Matching powers in a factorization for a quartic potential in three dimensions

(a) A particle in three dimensions has H = −∇² + V with V = r⁴/4 + r³ + 7r²/4 − 2r (ħ²/2m = 1). E₀ is its lowest energy. Choose the factorization so as to cancel as much of V as possible. Does it give E₀ exactly?
(b) As in (a), with V = r⁴ + 2r³ + 7r²/4 − 4r.
(c) As in (a), with V = 4r⁴ + 4r³ + 7r²/4 − 8r.

Bounds are rounded outwards (lower ones down, upper ones up). Gaps and percentages come from the rounded numbers as printed.

(a) The ground state has no node, so work among radial states. Here ∇²ψ = ψ″ + 2ψ′/r, with weight r².

For real W(r), integrating ‖ψ′ + Wψ‖² by parts gives H = A†A + U, with A = d/dr + W and U = V + div W − W², where div W = W′ + 2W/r (it is enough to treat ψ that vanish near r = 0). As A†A ≥ 0, E₀ ≥ inf U, and a number lies under U if the difference can be written with no negative term. Take W = ar² + br, and cancel the coefficients in U of
  r⁴: 1/4 − a² = 0, take a = 1/2
  r³: 1 − 2ab = 1 − b = 0, so b = 1

With W = r²/2 + r,
  div W = 2r + 3 and W² = r⁴/4 + r³ + r²
  U = 3r²/4 + 3
  U − 3 = 3r²/4 ≥ 0
so E₀ ≥ 3, though not with equality, as U isn't constant.

It pays to cancel less. For W = 9r²/20 + 5r/4,
  div W = 9r/5 + 15/4 and W² = 81r⁴/400 + 9r³/8 + 25r²/16
  U = 19r⁴/400 − r³/8 + 3r²/16 − r/5 + 15/4
  U − 73/20 = 19r⁴/400 − r³/8 + 3r²/16 − r/5 + 1/10 = (1/10)(r − 1)² + (5/112)r²(r − 7/5)² + r⁴/350 ≥ 0
so E₀ ≥ 73/20 = 3.65.

Upper bound. The mean energy of any trial state is at least E₀. The state ψ = e^(−a²r²/2) has ⟨rⁿ⁺²⟩/⟨rⁿ⟩ = (n + 3)/(2a²) and ⟨r⟩ = 2/(√π·a), and kinetic energy 3a²/2. So ⟨H⟩ = 3a²/2 + 15/(16a⁴) + 4/(√π·a³) + 21/(8a²) − 4/(√π·a), which has a minimum near a = 1.33, and a = 4/3 gives E₀ ≤ 8/3 + 1215/4096 + 27/(16√π) + 189/128 − 3/√π < 3.700.

So 3.650 ≤ E₀ ≤ 3.700, a gap of 1.2% of the zero-point energy (4.12). Numerically (uncertified) E₀ ≈ 3.6747. On the same scale the lower bounds 3.000 and 3.650 miss it by 16% and 0.60%, and the upper by 0.61%.

(b) Take W = ar² + br, and cancel the coefficients in U of
  r⁴: 1 − a² = 0, take a = 1
  r³: 2 − 2ab = 2 − 2b = 0, so b = 1

With W = r² + r,
  div W = 4r + 3 and W² = r⁴ + 2r³ + r²
  U = 3r²/4 + 3
  U − 3 = 3r²/4 ≥ 0
so E₀ ≥ 3, though not with equality, as U isn't constant.

It pays to cancel less. For W = 19r²/20 + 6r/5,
  div W = 19r/5 + 18/5 and W² = 361r⁴/400 + 57r³/25 + 36r²/25
  U = 39r⁴/400 − 7r³/25 + 31r²/100 − r/5 + 18/5
  U − 88/25 = (39/400)(r² − 56r/39 + 1/3)² + (343/7800)(r − 416/343)² + 123/27440 ≥ 0
so E₀ ≥ 88/25 = 3.52.

Upper bound. The state ψ = e^(−a²r²/2) has ⟨rⁿ⁺²⟩/⟨rⁿ⟩ = (n + 3)/(2a²) and ⟨r⟩ = 2/(√π·a), and kinetic energy 3a²/2. So ⟨H⟩ = 3a²/2 + 15/(4a⁴) + 8/(√π·a³) + 21/(8a²) − 8/(√π·a), which has a minimum near a = 1.48, and a = 3/2 gives E₀ ≤ 27/8 + 20/27 + 64/(27√π) + 7/6 − 16/(3√π) < 3.611.

So 3.520 ≤ E₀ ≤ 3.611, a gap of 1.9% of the zero-point energy (4.79). Numerically (uncertified) E₀ ≈ 3.5395. On the same scale the lower bounds 3.000 and 3.520 miss it by 11% and 0.41%, and the upper by 1.5%.

(c) Take W = ar² + br, and cancel the coefficients in U of
  r⁴: 4 − a² = 0, take a = 2
  r³: 4 − 2ab = 4 − 4b = 0, so b = 1

With W = 2r² + r,
  div W = 8r + 3 and W² = 4r⁴ + 4r³ + r²
  U = 3r²/4 + 3
  U − 3 = 3r²/4 ≥ 0
so E₀ ≥ 3, though not with equality, as U isn't constant.

It pays to cancel less. For W = 39r²/20 + 23r/20,
  div W = 39r/5 + 69/20 and W² = 1521r⁴/400 + 897r³/200 + 529r²/400
  U = 79r⁴/400 − 97r³/200 + 171r²/400 − r/5 + 69/20
  U − 27/8 = (r − 1)²[(79/400)(r − 18/79)² + 361/9480] + (1/600)(r − 4)² ≥ 0
so E₀ ≥ 27/8 = 3.375.

Upper bound. The state ψ = e^(−a²r²/2) has ⟨rⁿ⁺²⟩/⟨rⁿ⟩ = (n + 3)/(2a²) and ⟨r⟩ = 2/(√π·a), and kinetic energy 3a²/2. So ⟨H⟩ = 3a²/2 + 15/a⁴ + 16/(√π·a³) + 21/(8a²) − 16/(√π·a), which has a minimum near a = 1.72, and a = 5/3 gives E₀ ≤ 25/6 + 243/125 + 432/(125√π) + 189/200 − 48/(5√π) < 3.590.

So 3.375 ≤ E₀ ≤ 3.590, a gap of 3.4% of the zero-point energy (6.24). Numerically (uncertified) E₀ ≈ 3.4033. On the same scale the lower bounds 3.000 and 3.375 miss it by 6.5% and 0.45%, and the upper by 3.0%.